Ge–D stretches of bromogermane, deuterated, with 2 quanta

In bromogermane (SMILES [GeH3][Br]), take 3 Ge–D bonds that share their Ge atom (with D in place of H), and no other motion. With Δrᵢ a bond's extension and Morse parameters a = 1.46 Å⁻¹, let xᵢ = aᵢΔrᵢ ∈ ℝ, pᵢ = −i∂/∂xᵢ and yᵢ = 1 − exp(−xᵢ). Masses, angles and B3LYP/def2-SVP force constants, rounded, give in cm⁻¹

H = 18.3(p₁² + p₂² + p₃²) − 0.35(p₁p₂ + p₁p₃ + p₂p₃) + 32100(y₁² + y₂² + y₃²) + 50(y₁y₂ + y₁y₃ + y₂y₃).

With eigenvalues E₀ ≤ E₁ ≤ … counted by multiplicity, enclose the cluster E₄ to E₉, in which the bonds share 2 quanta. All claims are about this model, not about experiment.

Bounds, including derived ones and the highest Ritz value, are rounded outwards (lower ones down, upper ones up), and the fraction paid for each cross term is rounded up. Percentages come from the printed numbers.

Uncoupled, the Morse levels are 1532.880(v + ½) − 18.3(v + ½)². In products of those states the cluster's diagonal energies are 5241.6 for |200⟩, |020⟩, |002⟩; 5278.3 for |110⟩, |101⟩, |011⟩. Moving one quantum gives elements such as ⟨200|H|110⟩ = −9.0 and ⟨110|H|101⟩ = −6.5; for harmonic bonds 1 and 2 with a single quantum it would be −0.175·41.88 + 25/41.88 = −6.7, where 41.88 is √(32100/18.3). The eigenvalues of this block are the usual local-mode estimate, and are not bounds.

To count levels, pay for each cross term out of its two squares (2|ab| ≤ a² + b²). That leaves 0.98 of the pᵢ² terms and 0.998 of the yᵢ² terms, so H is at least a sum of Morse oscillators with levels 1515.955(v + ½) − 17.934(v + ½)². It gives E₄ ≥ 5184.7, which is 46.8 too low. But it has just 10 states with at most 2 quanta, and the lowest of the others, |003⟩, proves E₁₀ ≥ 6593.1.

That is 1307 above the highest Ritz value in those 10 products, 5286.57, so Temple's inequality, with that Ritz vector's variance, gives E₉ ≥ 5286.31. For the other levels it would divide by spacings inside the cluster. Lehmann's method needs only the outer gap: if (H − λ)(H − 6593.1) is negative on a j-dimensional space, then E_(10−j) > λ. The table gives the distance between Lehmann's and Ritz's bounds before rounding (but with their floating-point margins), for three levels and for the widest in the cluster, which is also given relative to the cluster's spread of 55.0.

quanta in the basis | functions | E₀ | E₄ | E₉ | widest | widest/spread | time
≤ 2 | 10 | 0.0020 | 0.46 | 0.25 | 0.46 | 0.84% | 70 ms
≤ 4 | 35 | 4.9×10⁻⁶ | 0.038 | 0.017 | 0.038 | 0.069% | 100 ms
≤ 6 | 84 | 8.2×10⁻⁸ | 0.00013 | 7.7×10⁻⁵ | 0.00013 | 0.00024% | 200 ms
≤ 8 | 165 | 9.3×10⁻⁸ | 9.1×10⁻⁷ | 5.7×10⁻⁷ | 9.1×10⁻⁷ | 1.7×10⁻⁶% | 600 ms

The best enclosures are 2285.55503 ≤ E₀ ≤ 2285.55504 and the following. The last column is the Ritz state's weight on products with all quanta in one bond, uncertified.

level | enclosure | block's eigenvalue | which is | weight
E₄ | [5231.46527, 5231.46528] | 5231.662 | too high | 0.78
E₅, E₆ | [5239.82124, 5239.82125] | 5239.974 | too high | 0.96
E₇ | [5274.81056, 5274.81057] | 5274.938 | too high | 0.22
E₈, E₉ | [5286.45446, 5286.45447] | 5286.565 | too high | 0.04

The same calculation encloses the lower clusters. The lowest 3 levels of a cluster span [19.538, 19.539] with 1 quantum and [8.3559, 8.3560] with 2. So for these Ge–D bonds the span provably shrinks from 1 to 2 quanta.

Gaps and ratios use the printed bounds unless stated. Intermediate decimals and uncertified values are each rounded from full precision.